Spin conditions in density-matrix bounds: GeBr, (9e, 7o)

The bond length is set to 2.33 Å. H is the Coulomb Hamiltonian of 9 electrons in the 7 natural orbitals of a ²B₂ CASSCF/cc-pVDZ solution, with 29 inner orbitals (15 a₁, 2 a₂, 6 b₁, 6 b₂) kept full. This finite model is defined by its integrals in double precision, and its lower bounds say nothing about the continuum.

Orbitals (C2v labels; main atomic weights):
1 (b₂), 2 (b₁): Br 4pπ
3 (a₁): σ; Br 4p 64%, Ge 4s 25%
4 (a₁): σ*; Ge 4s 68%, Ge 4p 19%
5 (b₂), 6 (b₁): Ge 4pπ
7 (a₁): σ*; Ge 4p 61%, Br 4p 23%

The determinant Φ with occupations |2222100⟩ and unpaired spins up lies at −4647.7380 hartree. E is H's lowest doublet eigenvalue, in millihartree (mEh) from there, and −E will be called the correlation energy. How much does each way of imposing the spin tighten the lower bound, and can the bounds order the doublet and the quartet of this H?

Energy bounds are rounded outwards (lower ones down, upper ones up). The gaps and percentages that follow come from the printed numbers.

⟨H⟩ is linear in the one- and two-electron density matrices (the moments), so its minimum under conditions that every state obeys is a lower bound, here certified in interval arithmetic. The minimizing moments are called the optimum. With annihilators a, occupations n = a†a and their total N, ⟨B†B⟩ ≥ 0 for any linear combination B of monomials aa (D), a†a† (Q) or a†a (G). For aaa (T1) or a†aa (T2), the three-electron terms cancel in ⟨B†B + BB†⟩ ≥ 0. T2′ is ⟨B†B + CC†⟩ ≥ 0, where C is of type a†aa and B adds single annihilators to it.

Full CI (124 ²B₂ functions) gives a state Ψ with the leading weights |2222100⟩ 0.960, |2220120⟩ 0.016, |2202102⟩ 0.0043, |2220102⟩ 0.0035, |2112111⟩ 0.0032, |2121111⟩ 0.0029 and occupations 1.996, 1.990, 1.981, 1.953, 1.004, 0.047, 0.030. Ψ proves E ≤ −32.123 and is numerically exact, so a lower bound's gap to that is its own slack. The lowest quartet (⁴A₂, led by |2221110⟩ 0.956, |2212110⟩ 0.016) is at most 99.436 and the lowest sextet (⁶B₂, led by |2121111⟩ 0.967, |2111112⟩ 0.012) is at most 401.5.

With only ⟨X(N − 9)⟩ = 0, for X = 1 or a†a, every spin is admitted. ⟨X(S_z − 1/2)⟩ = 0 admits every S ≥ 1/2. ⟨S²⟩ = 3/4 can also be put on spin-averaged moments. One can also fix ⟨S²⟩ together with any S_z of the doublet. In the top component, S_z = 1/2, which is Ψ's and has 5 ↑ and 4 ↓ electrons, ⟨S₋S₊⟩ = 3/4 − 1/2×3/2 = 0, so ⟨XS₊⟩ = 0 as well.

Lower bounds on E, with gaps over the correlation energy:
imposed | moments | DQG | DQG+T1 | DQG+T1+T2′ | seconds | ⟨S²⟩ at DQG
no spin | 209 | −38.24 (19%) | −34.66 (7.9%) | −32.327 (0.64%) | 0.06/0.1/0.6 | 0.81
S², averaged | 209 | −37.56 (17%) | −34.64 (7.8%) | −32.324 (0.63%) | 0.05/0.1/0.5 | 0.75
S_z = 1/2 alone | 503 | −34.99 (8.9%) | −33.219 (3.4%) | −32.172 (0.15%) | 0.2/0.4/2.4 | 0.77
S², S_z = 1/2, S₊ | 503 | −34.54 (7.5%) | −33.167 (3.3%) | −32.162 (0.12%) | 0.2/0.3/2.8 | 0.75

The top component closes 56% of the averaged DQG gap.

With S_z = 1/2 alone, the DQG optimum breaks ⟨XS₊⟩ = 0 for X = a†₅↓a₅↑.
term of XS₊ | Ψ | that optimum
a†₁↑a†₅↓a₅↑a₁↓ | 0.000 | 0.000
a†₂↑a†₅↓a₅↑a₂↓ | 0.000 | −0.001
a†₃↑a†₅↓a₅↑a₃↓ | 0.000 | 0.000
a†₄↑a†₅↓a₅↑a₄↓ | 0.000 | 0.001
n₅↓ − n₅↑n₅↓ | 0.001 | 0.007
a†₅↓a†₆↑a₆↓a₅↑ | 0.000 | 0.003
a†₅↓a†₇↑a₇↓a₅↑ | 0.000 | −0.001
sum | 0.001 (0 before rounding) | 0.009

Even in the top component, the DQG optimum violates T1, for example on orbitals 3 [σ], 4 [σ*], 6 [Ge 4pπ] and 7 [σ*]. Take B₁ = a₆↓a₆↑a₃↓, B₂ = a₆↓a₆↑a₄↓ and B₃ = a₇↓a₇↑a₃↓, with {B₂†, B₃} = 0 (braces are anticommutators).
rounded mean of | Ψ | DQG
{B₁†, B₁} = n₃↓n₆↑n₆↓ + (1−n₃↓)(1−n₆↑)(1−n₆↓) = 1 − n₃↓ − n₆↑ − n₆↓ + n₃↓n₆↑ + n₃↓n₆↓ + n₆↑n₆↓ | 0.0240 | 0.0232
{B₂†, B₂} = n₄↓n₆↑n₆↓ + (1−n₄↓)(1−n₆↑)(1−n₆↓) | 0.0072 | 0.0054
{B₃†, B₃} = n₃↓n₇↑n₇↓ + (1−n₃↓)(1−n₇↑)(1−n₇↓) | 0.0062 | 0.0035
{B₁†, B₂} = [n₆↑n₆↓ − (1−n₆↑)(1−n₆↓)]a†₃↓a₄↓ = −(1 − n₆↑ − n₆↓)a†₃↓a₄↓ | 0.0085 | 0.0095
{B₁†, B₃} = [n₃↓ + (1−n₃↓)]a†₆↑a†₆↓a₇↓a₇↑ = a†₆↑a†₆↓a₇↓a₇↑ | 0.0073 | 0.0094
For B = B₁ − B₂ − B₃, the last column gives ⟨B†B + BB†⟩ = 0.0232 + 0.0054 + 0.0035 − 2×0.0095 − 2×0.0094 = −0.0057, against 0.0058 in Ψ. Alone, this 3×3 block gives E ≥ −34.45, closing 3.7% of the gap.

There too, the DQG optimum violates T2, for example on orbitals 3 [σ], 4 [σ*], 5 [Ge 4pπ] and 7 [σ*]. Take B₁ = a†₅↑a₇↓a₄↓ and B₂ = a†₅↑a₇↓a₃↓.
rounded mean of | Ψ | DQG
{B₁†, B₁} = n₄↓(1−n₅↑)n₇↓ + (1−n₄↓)n₅↑(1−n₇↓) = n₅↑ − n₄↓n₅↑ + n₄↓n₇↓ − n₅↑n₇↓ | 0.0170 | 0.0164
{B₂†, B₂} = n₃↓(1−n₅↑)n₇↓ + (1−n₃↓)n₅↑(1−n₇↓) | 0.0018 | −0.0003
{B₁†, B₂} = [(1−n₅↑)n₇↓ − n₅↑(1−n₇↓)]a†₄↓a₃↓ = −(n₅↑ − n₇↓)a†₄↓a₃↓ | −0.0053 | −0.0038
The last column's −0.0003 for B₂ is already impossible, and the cross term makes it worse. For B = B₁ + 3B₂, ⟨B†B + BB†⟩ = 0.0164 − 9×0.0003 − 6×0.0038 = −0.0091, against 0.0014 in Ψ. Alone, this 2×2 block gives E ≥ −34.50, closing 1.7% of the gap.

With averaged moments, the DQG optimum violates T1, for example on orbitals 4 [σ*] and 5, 6 [Ge 4pπ]. For B = a₆↑a₅↓a₄↑, {B†, B} = n₄↑n₅↓n₆↑ + (1−n₄↑)(1−n₅↓)(1−n₆↑) = 1 − n₄↑ − n₅↓ − n₆↑ + n₄↑n₅↓ + n₄↑n₆↑ + n₅↓n₆↑ has the mean 0.006 in the averaged Ψ, but −0.003 in that optimum.

The quartet is bounded with averaged moments and ⟨S²⟩ = 15/4. With the top component's bounds and the two trial energies, that encloses its height above the doublet.
conditions | quartet ≥ | at least | at most
DQG | 89.40 | 89.40 − (−32.123) = 121.523 | 99.436 − (−34.54) = 133.976
DQG+T1 | 95.46 | 95.46 − (−32.123) = 127.583 | 99.436 − (−33.167) = 132.603
DQG+T1+T2′ | 98.137 | 98.137 − (−32.123) = 130.260 | 99.436 − (−32.162) = 131.598
DQG proves that the doublet is the lower of the two in these orbitals, and the last rung pins the splitting to a width of 1.338, or 1.0% of the trial energies' difference.